Which occupied and virtual blocks of T1 and T2 matter: 6 electrons in 5 orbitals of the molecule N=CC(=O)O with its N–H6 bond stretched to 1.20 Å

The molecule C₂H₃NO₂ (SMILES N=CC(=O)O, with its heavy atoms numbered from the left), with its N–H6 bond stretched from 1.02 to 1.20 Å. Bond lengths in Å: N–C2 1.25. We keep 6 electrons in 5 localized RHF/6-31G* orbitals, and freeze the other 32. Filled in the mean field: 1 = σ(N–H6), 2 = sp(N), 3 = π(N–C2). Empty: 4 = π*(N–C2), 5 = σ*(N–H6).

H = Σ h_pq E_pq + ½ Σ (pq|rs)(E_pq E_rs − δ_qr E_ps), where E_pq = a_p†a_q + b_p†b_q, and a and b annihilate up and down electrons. Our bounds are for this finite model, defined by these rounded integrals, with h_pq = h_qp, (pq|rs) = (qp|rs) = (rs|pq) and all others zero. All energies are in millihartree.
h11 = −3171, h22 = −3200, h33 = −2682, h44 = −2410, h55 = −2360, h12 = −191, h15 = −506, h25 = −46, h34 = −532
(11|11) = 685, (11|22) = 500, (11|33) = 418, (11|44) = 431, (11|55) = 629, (22|22) = 758, (22|33) = 461, (22|44) = 492, (22|55) = 480, (33|33) = 494, (33|44) = 506, (33|55) = 388, (44|44) = 546, (44|55) = 403, (55|55) = 635
(12|12) = 32, (13|13) = 19, (14|14) = 21, (15|15) = 175, (23|23) = 33, (24|24) = 47, (25|25) = 34, (34|34) = 152, (35|35) = 11, (45|45) = 15
(11|12) = 37, (11|15) = 48, (11|25) = 39, (11|34) = 122, (22|12) = 22, (22|15) = 151, (22|25) = −1, (22|34) = 158, (33|12) = −1, (33|15) = 99, (33|25) = −7, (33|34) = 28, (44|12) = 6, (44|15) = 113, (44|25) = −1, (44|34) = 22, (55|12) = 25, (55|15) = 4, (55|25) = 33, (55|34) = 114
(12|15) = 12, (12|25) = 29, (12|34) = 18, (13|14) = 19, (13|23) = 9, (13|24) = 13, (13|35) = 12, (13|45) = 14, (14|23) = 12, (14|24) = 17, (14|35) = 13, (14|45) = 16, (15|25) = −3, (15|34) = 54, (23|24) = 37, (23|35) = 5, (23|45) = 9, (24|35) = 8, (24|45) = 12, (25|34) = 11, (35|45) = 12

We want the energy E of the lowest singlet to within 0.2, using only some blocks of the three-index conditions. A block takes each factor from one class of the mean field's orbitals: occupied (o), {1,2,3}; virtual (v), {4,5}. The variational 2-RDM (two-electron reduced density matrix) lower bound, or bootstrap, is a semidefinite program. Its unknowns are the one- and two-body moments (expectation values), and it minimizes ⟨H⟩ under conditions that the true state meets. The moments that it finds, the minimizer, need not be those of any state. They can be taken real, and averaged over spin rotations and the changes of orbitals' signs that leave H unchanged. We start with the sum rules ⟨N⟩ = 6, ⟨E_pq N⟩ = 6⟨E_pq⟩ and ⟨S²⟩ = 0, and with ⟨O†O⟩ ≥ 0 for every O that removes two electrons (the P condition), adds two (Q) or moves one (G). At each step we try further conditions, shortlist them, and from that list keep the cheapest that meets the target, or else the cheapest that gains at least two thirds as much as the best. A new block can be a matrix of its own, or share one with other blocks, which adds the entries between them. If it joins the last matrix that we kept, we count only the rise in cost.

For orbital 1, say, α1 = a1†a1, β1 = b1†b1, α1′ = 1 − α1, n1 = E11, m1 = 2 − n1, S1 is its spin, and z1 projects on zero occupation. A configuration lists the number of electrons in each orbital. The upper bound comes from a trial state, here the lowest singlet eigenvector, at −10880.388. Its main configurations, with their weights rounded down, are 22200 94.4%, 22020 3.4%, 02202 1.4%, 12111 0.33%, 20220 0.11%, 02022 0.06%. Numbers are computed in floating point unless they are called proved. Proved bounds are rounded outwards. Unproved energies and gains can be off by 1 in their last digit, as we round them so that they add up. Working uses the printed numbers, an expectation value given without working uses the unrounded moments, and a 0 may be a small number rounded.

Step 1. P, Q and G give −10883.083, which leaves a gap of 2.695. We show a few of the moments, rounded, in units of 10⁻⁴. We mostly pick ones that differ a lot from the trial state's, or that a test below depends on.
moment | meaning | trial state | minimizer
m1m3 | holes in σ(N–H6) times holes in π(N–C2) | 61 | 136
m1n4 | holes in σ(N–H6) times electrons in π*(N–C2) | 68 | 161
m1n5 | holes in σ(N–H6) times electrons in σ*(N–H6) | 660 | 723
n4n5 | electrons in π*(N–C2) times electrons in σ*(N–H6) | 66 | 185
E21² | a pair from σ(N–H6) to sp(N) | 60 | 106
E51² | a pair from σ(N–H6) to σ*(N–H6) | −2451 | −2535
E41E53 | electrons from σ(N–H6) to π*(N–C2) and from π(N–C2) to σ*(N–H6) | −116 | −424
Against the trial state, the minimizer changes the terms of H that move no electrons by +3.54. Among the others, it saves most on moving two electrons from σ(N–H6) and π(N–C2) to π*(N–C2) and σ*(N–H6) (−1.85), then a pair from σ(N–H6) to σ*(N–H6) (−1.47), then a pair from π(N–C2) to π*(N–C2) (−0.88).
With K = n4 + n5 electrons excited, ⟨K(K − 1)⟩/⟨K⟩ would be 1 for double excitations alone. It is 1.05 in the trial state and 1.25 in the minimizer, whose excitations come in larger bunches.

To find the numbered tests, we scan thousands of simple three-index inequalities at the minimizer, and pick a few that it breaks, favouring short ones with a large estimated gain.

Erdahl's T2 condition is ⟨O†O + OO†⟩ ≥ 0 for any sum O of products of a creator followed by two annihilators. The three-body terms cancel.
(1) This tests the amplitude for moving two electrons from σ(N–H6) and π*(N–C2) to π(N–C2) and σ*(N–H6) with the T2 operators u = a3†a1a5, v = b4†a5b5 and w = b1†b3a5, writing (u,v) for ⟨u†v + vu†⟩.
(u,u) = ⟨α1α3′α5 + α1′α3α5′⟩ = ⟨α1′ − α1′α3′ − α1′α5 + α3′α5⟩ = 186 − 26 − 185 + 31 = 6
(v,v) = ⟨β4′α5β5 + β4α5′β5′⟩ = ⟨β4 − β4α5 − β4β5 + α5β5⟩ = 402 − 53 − 39 + 181 = 491
(w,w) = ⟨β1′β3α5 + β1β3′α5′⟩ = ⟨β3′ − β1′β3′ + β1′α5 − β3′α5⟩ = 379 − 26 + 176 − 37 = 492
(u,v) = ⟨−a3†b5†b4a1⟩ = 98
(u,w) = ⟨a3†b3†b1a1⟩ = 29
(v,w) = ⟨−b1†b5†b4b3⟩ = 0
For O = 18u − 3v − w, (O,O) = 324(6) + 9(491) + 492 − 108(98) − 36(29) + 6(0) = −4773, which is impossible. The trial state gives 1303.

T1 is like T2, but for products of three annihilators.
(2) This tests the amplitude for moving a pair from σ(N–H6) to sp(N) with the T1 operators u = a1b1a5 and v = a2b2a5.
(u,u) = ⟨α1β1α5 + α1′β1′α5′⟩ = ⟨α5 + α1′β1′ − α1′α5 − β1′α5⟩ = 196 + 169 − 185 − 176 = 4
(v,v) = ⟨α2β2α5 + α2′β2′α5′⟩ = ⟨α5 + α2′β2′ − α2′α5 − β2′α5⟩ = 196 + 30 − 20 − 21 = 185
(u,v) = ⟨a2†b2†b1a1⟩ = 53
For O = 4u − v, (O,O) = 16(4) + 185 − 8(53) = −175, which is impossible. The trial state gives 58.

A condition's cost is its number of Lagrange multipliers: one for an equation or inequality, and r(r + 1)/2 for each spin block with r rows, which makes 1000 for P, Q and G. Its least eigenvalue is that of its matrix at the current minimizer, in the moments' units, with a row for each distinct product of operators. Its gain is the rise in the bound when we add it and solve again.
condition | cost | least eigenvalue | gain
T1 on ooo | 37 | 9441 | 0.000
T1 on oov | 192 | −19 | 0.948
T1 on ovv | 84 | −19 | 0.270
T1 on vvv | 3 | 9477 | 0.000
T2 on o†oo | 423 | −4.3 | 0.064
T2 on o†ov | 837 | −27 | 1.299
T2 on o†vv | 84 | 9447 | 0.000
T2 on v†oo | 192 | 9432 | 0.000
T2 on v†ov | 378 | −25 | 0.858
T2 on v†vv | 39 | 1.1 | 0.000
We keep T1 on oov, and the gap falls to 1.747.

Step 2.
moment | meaning | trial state | minimizer
m2 | holes in sp(N) | 43 | 72
z1 | σ(N–H6) empty | 154 | 163
m1n4 | holes in σ(N–H6) times electrons in π*(N–C2) | 68 | 125
n4n5 | electrons in π*(N–C2) times electrons in σ*(N–H6) | 66 | 143
E51E43 | electrons from σ(N–H6) to σ*(N–H6) and from π(N–C2) to π*(N–C2) | −937 | −1069

(3) This tests the amplitude for moving an electron from σ(N–H6) to sp(N) with the T2 operators u = b1†a1a3, v = b5†a3a5 and w = b1†a2a3.
(u,u) = ⟨α1β1′α3 + α1′β1α3′⟩ = ⟨β1′ − α1′β1′ + α1′α3′ − β1′α3′⟩ = 182 − 163 + 15 − 33 = 1
(v,v) = ⟨α3α5β5′ + α3′α5′β5⟩ = ⟨α5 − α3′α5 + α3′β5 − α5β5⟩ = 197 − 21 + 30 − 175 = 31
(w,w) = ⟨β1′α2α3 + β1α2′α3′⟩ = ⟨β1′ − β1′α2′ − β1′α3′ + α2′α3′⟩ = 182 − 9 − 33 + 1 = 141
(u,v) = ⟨a1†b5†b1a5⟩ = 12
(u,w) = ⟨a2†a1β1′ − a2†a1α3′⟩ = 17 − (−3) = 20
(v,w) = ⟨a2†b5†b1a5⟩ = 0
For O = 7u − 3v − w, (O,O) = 49(1) + 9(31) + 141 − 42(12) − 14(20) + 6(0) = −315, which is impossible. The trial state gives 81.

(4) This tests the amplitude for moving an electron from σ(N–H6) to sp(N) with the T1 operators u = b1a4a5, v = a1b4a5 and w = b2a4a5.
(u,u) = ⟨β1α4α5 + β1′α4′α5′⟩ = ⟨β1′ − β1′α4 − β1′α5 + α4α5⟩ = 182 − 36 − 169 + 26 = 3
(v,v) = ⟨α1β4α5 + α1′β4′α5′⟩ = ⟨α1′ − α1′β4 − α1′α5 + β4α5⟩ = 182 − 36 − 180 + 45 = 11
(w,w) = ⟨β2α4α5 + β2′α4′α5′⟩ = ⟨β2′ − β2′α4 − β2′α5 + α4α5⟩ = 36 − 22 − 22 + 26 = 18
(u,v) = ⟨−a1†b4†b1a4⟩ = 9
(u,w) = ⟨−b2†b1 + b2†b1α4 + b2†b1α5⟩ = −23 + (−7) + 22 = −8
(v,w) = ⟨−a4†b2†b4a1⟩ = 6
For O = 2u − v + w, (O,O) = 4(3) + 11 + 18 − 4(9) + 4(−8) − 2(6) = −39, which is impossible. The trial state gives 16.6.

From here on we list a block on its own only if its least eigenvalue is negative, and among the six lowest for single blocks. We try only a few shared matrices: up to five that add a block to the last matrix that we kept and, from step 3, up to two that pair new blocks of the other type, T1 or T2. Where there are more to choose from, we compare their least eigenvalues, and favour low ones. We solve with 12 conditions, and list 7.
condition | cost | least eigenvalue | gain
T1 on ovv | 84 | −9.1 | 0.079
T2 on o†oo | 423 | −12 | 0.155
T2 on o†ov | 837 | −18 | 0.636
T2 on v†ov | 378 | −10 | 0.189
T1 on oov and ooo in one matrix | 187 | −0.46 | 0.013
T1 on oov and ovv in one matrix | 318 | −10 | 0.389
T1 on oov and vvv in one matrix | 39 | −2.0 | 0.021
The last addition has raised the gain of T2 on o†oo from 0.064 to 0.155. We keep T2 on o†ov, and the gap falls to 1.111.

Step 3. The unit is now 10⁻⁵.
moment | meaning | trial state | minimizer
m1n4 | holes in σ(N–H6) times electrons in π*(N–C2) | 679 | 1221
m1n5 | holes in σ(N–H6) times electrons in σ*(N–H6) | 6601 | 6866
m3n4 | holes in π(N–C2) times electrons in π*(N–C2) | 14306 | 14651
n4n5 | electrons in π*(N–C2) times electrons in σ*(N–H6) | 661 | 1475
E51E43 | electrons from σ(N–H6) to σ*(N–H6) and from π(N–C2) to π*(N–C2) | −9372 | −10191

(5) This tests the amplitude for moving an electron from π(N–C2) to π*(N–C2) with the T2 operators u = b3†a1a5, v = b4†a1a5 and w = b1†a3a5.
(u,u) = ⟨α1β3′α5 + α1′β3α5′⟩ = ⟨α1′ − α1′β3′ − α1′α5 + β3′α5⟩ = 1813 − 311 − 1774 + 320 = 48
(v,v) = ⟨α1β4′α5 + α1′β4α5′⟩ = ⟨α5 + α1′β4 − α1′α5 − β4α5⟩ = 1951 + 336 − 1774 − 455 = 58
(w,w) = ⟨β1′α3α5 + β1α3′α5′⟩ = ⟨α3′ − β1′α3′ + β1′α5 − α3′α5⟩ = 3776 − 311 + 1659 − 258 = 4866
(u,v) = ⟨b4†b3α1′ − b4†b3α5⟩ = 27 − (−37) = 64
(u,w) = ⟨−a3†b3†b1a1⟩ = −292
(v,w) = ⟨−a3†b4†b1a1⟩ = 0
For O = 19u − 15v + w, (O,O) = 361(48) + 225(58) + 4866 − 570(64) + 38(−292) − 30(0) = −12332, which is impossible. The trial state gives 23241.

(6) This tests the amplitude for moving a pair from sp(N) to π(N–C2) with the T1 operators u = a3b3a4, v = a3a4b4 and w = a2b2a4.
(u,u) = ⟨α3β3α4 + α3′β3′α4′⟩ = ⟨α4 + α3′β3′ − α3′α4 − β3′α4⟩ = 3938 + 3548 − 3714 − 3611 = 161
(v,v) = ⟨α3α4β4 + α3′α4′β4′⟩ = ⟨α3′ − α3′α4 − α3′β4 + α4β4⟩ = 3776 − 3714 − 3611 + 3714 = 165
(w,w) = ⟨α2β2α4 + α2′β2′α4′⟩ = ⟨α4 + α2′β2′ − α2′α4 − β2′α4⟩ = 3938 + 238 − 232 − 222 = 3722
(u,v) = ⟨b4†b3α3′ − b4†b3α4⟩ = 25 − 103 = −78
(u,w) = ⟨a3†b3†b2a2⟩ = 726
(v,w) = ⟨−a3†b4†b2a2⟩ = 33
For O = 5u + 2v − w, (O,O) = 25(161) + 4(165) + 3722 + 20(−78) − 10(726) − 4(33) = −545, which is impossible. The trial state gives 1219.

We solve with 15 conditions, and list 9.
condition | cost | least eigenvalue | gain
T2 on o†oo | 423 | −6.6 | 0.002
T2 on v†ov | 378 | −7.6 | 0.002
T2 on o†ov and o†oo in one matrix | 1557 | −65 | 0.153
T2 on o†ov and o†vv in one matrix | 570 | −8.1 | 0.027
T2 on o†ov and v†oo in one matrix | 948 | −86 | 0.308
T2 on o†ov and v†ov in one matrix | 1458 | −104 | 0.470
T2 on o†ov and v†vv in one matrix | 363 | −29 | 0.060
T1 on ooo and ovv in one matrix | 220 | −78 | 0.084
T1 on ovv and vvv in one matrix | 111 | 37 | 0.000
The last addition has cut the gain of T2 on o†oo from 0.155 to 0.002. We keep T2 on o†ov and v†ov in one matrix, and the gap falls to 0.641.

Step 4. The unit is now 10⁻⁴.
moment | meaning | trial state | minimizer
n4 | electrons in π*(N–C2) | 761 | 783
m2n5 | holes in sp(N) times electrons in σ*(N–H6) | 34 | 59
n4n5 | electrons in π*(N–C2) times electrons in σ*(N–H6) | 66 | 108
E43² | a pair from π(N–C2) to π*(N–C2) | −3658 | −3694
E51E43 | electrons from σ(N–H6) to σ*(N–H6) and from π(N–C2) to π*(N–C2) | −937 | −989
Against the trial state, the minimizer changes the terms of H that move no electrons by +1.42. Among the others, it saves most on moving two electrons from σ(N–H6) and π(N–C2) to π*(N–C2) and σ*(N–H6) (−0.58), then a pair from π(N–C2) to π*(N–C2) (−0.55), then an electron from σ(N–H6) to sp(N) (−0.26).

We solve with 13 conditions, and list 7.
condition | cost | least eigenvalue | gain
T2 on o†oo | 423 | −0.27 | 0.000
T2 on o†ov, v†ov and o†oo in one matrix | 2313 | −5.2 | 0.326
T2 on o†ov, v†ov and o†vv in one matrix | 894 | −1.6 | 0.089
T2 on o†ov, v†ov and v†oo in one matrix | 1452 | −6.1 | 0.302
T2 on o†ov, v†ov and v†vv in one matrix | 579 | −2.1 | 0.049
T1 on ooo and ovv in one matrix | 220 | −8.1 | 0.195
T1 on ovv and vvv in one matrix | 111 | 3.1 | 0.000
The last addition has raised the gain of T1 on ooo and ovv in one matrix from 0.084 to 0.195. We keep T2 on o†ov, v†ov and v†oo in one matrix, and the gap falls to 0.339.

Step 5.
moment | meaning | trial state | minimizer
n5 | electrons in σ*(N–H6) | 366 | 376
m1m3 | holes in σ(N–H6) times holes in π(N–C2) | 61 | 51
S4·S5 | spin correlation of π*(N–C2) and σ*(N–H6) | −21 | −25
E51 | an electron from σ(N–H6) to σ*(N–H6) | −153 | −175
E51E43 | electrons from σ(N–H6) to σ*(N–H6) and from π(N–C2) to π*(N–C2) | −937 | −982

We solve with 11 conditions, and list 5.
condition | cost | least eigenvalue | gain
T2 on o†ov, v†ov, v†oo and o†oo in one matrix | 2853 | −2.7 | 0.136
T2 on o†ov, v†ov, v†oo and o†vv in one matrix | 1128 | −0.67 | 0.044
T2 on o†ov, v†ov, v†oo and v†vv in one matrix | 735 | −2.7 | 0.137
T1 on ooo and ovv in one matrix | 220 | −2.7 | 0.062
T1 on ovv and vvv in one matrix | 111 | 0.86 | 0.000
We keep T2 on o†ov, v†ov, v†oo and v†vv in one matrix, and the gap falls to 0.202.

Step 6. The unit is now 10⁻⁵.
moment | meaning | trial state | minimizer
m2 | holes in sp(N) | 426 | 453
n5 | electrons in σ*(N–H6) | 3661 | 3707
m1m3 | holes in σ(N–H6) times holes in π(N–C2) | 614 | 560
E51 | an electron from σ(N–H6) to σ*(N–H6) | −1532 | −1693
E51E43 | electrons from σ(N–H6) to σ*(N–H6) and from π(N–C2) to π*(N–C2) | −9372 | −9733

We solve with 9 conditions, and list 4.
condition | cost | least eigenvalue | gain
T2 on o†ov, v†ov, v†oo, v†vv and o†oo in one matrix | 3087 | −20 | 0.132
T2 on o†ov, v†ov, v†oo, v†vv and o†vv in one matrix | 1230 | −5.0 | 0.027
T1 on ooo and ovv in one matrix | 220 | −4.5 | 0.006
T1 on ovv and vvv in one matrix | 111 | 3.1 | 0.000
We keep T1 on ooo and ovv in one matrix, and the gap falls to 0.196.

T2′ extends T2 by letting each of its two squares add its own single annihilators, on any of the same orbitals, to O.
These six additions cost 4894, and meet the target. Leaving out each matrix in turn would lose 0.000, 1.136 and 0.006. So T1 on oov, the costliest that the target can spare, could now be dropped, which would save 192 and leave a gap of 0.196. For comparison, P, Q and G would leave 0.719 with all of T1 at a cost of 875, or 0.045 with all of T2′ at a cost of 10455.

For the conditions that we kept, the Lagrange multipliers write H as a constant plus terms with nonnegative expectation values (a sum-of-squares certificate, too long to print). Rounding them and the trial state, checking in exact arithmetic and rounding the result outwards proves −10880.585 ≤ E ≤ −10880.388.
Evaluating the certificate in the trial state shows where the remaining gap is, rounded so as to add up: 0.007 in P, 0.021 in Q, 0.082 in G, 0.083 in T2 on o†ov, v†ov, v†oo and v†vv in one matrix and 0.003 in T1 on ooo and ovv in one matrix. The other condition has under 0.001.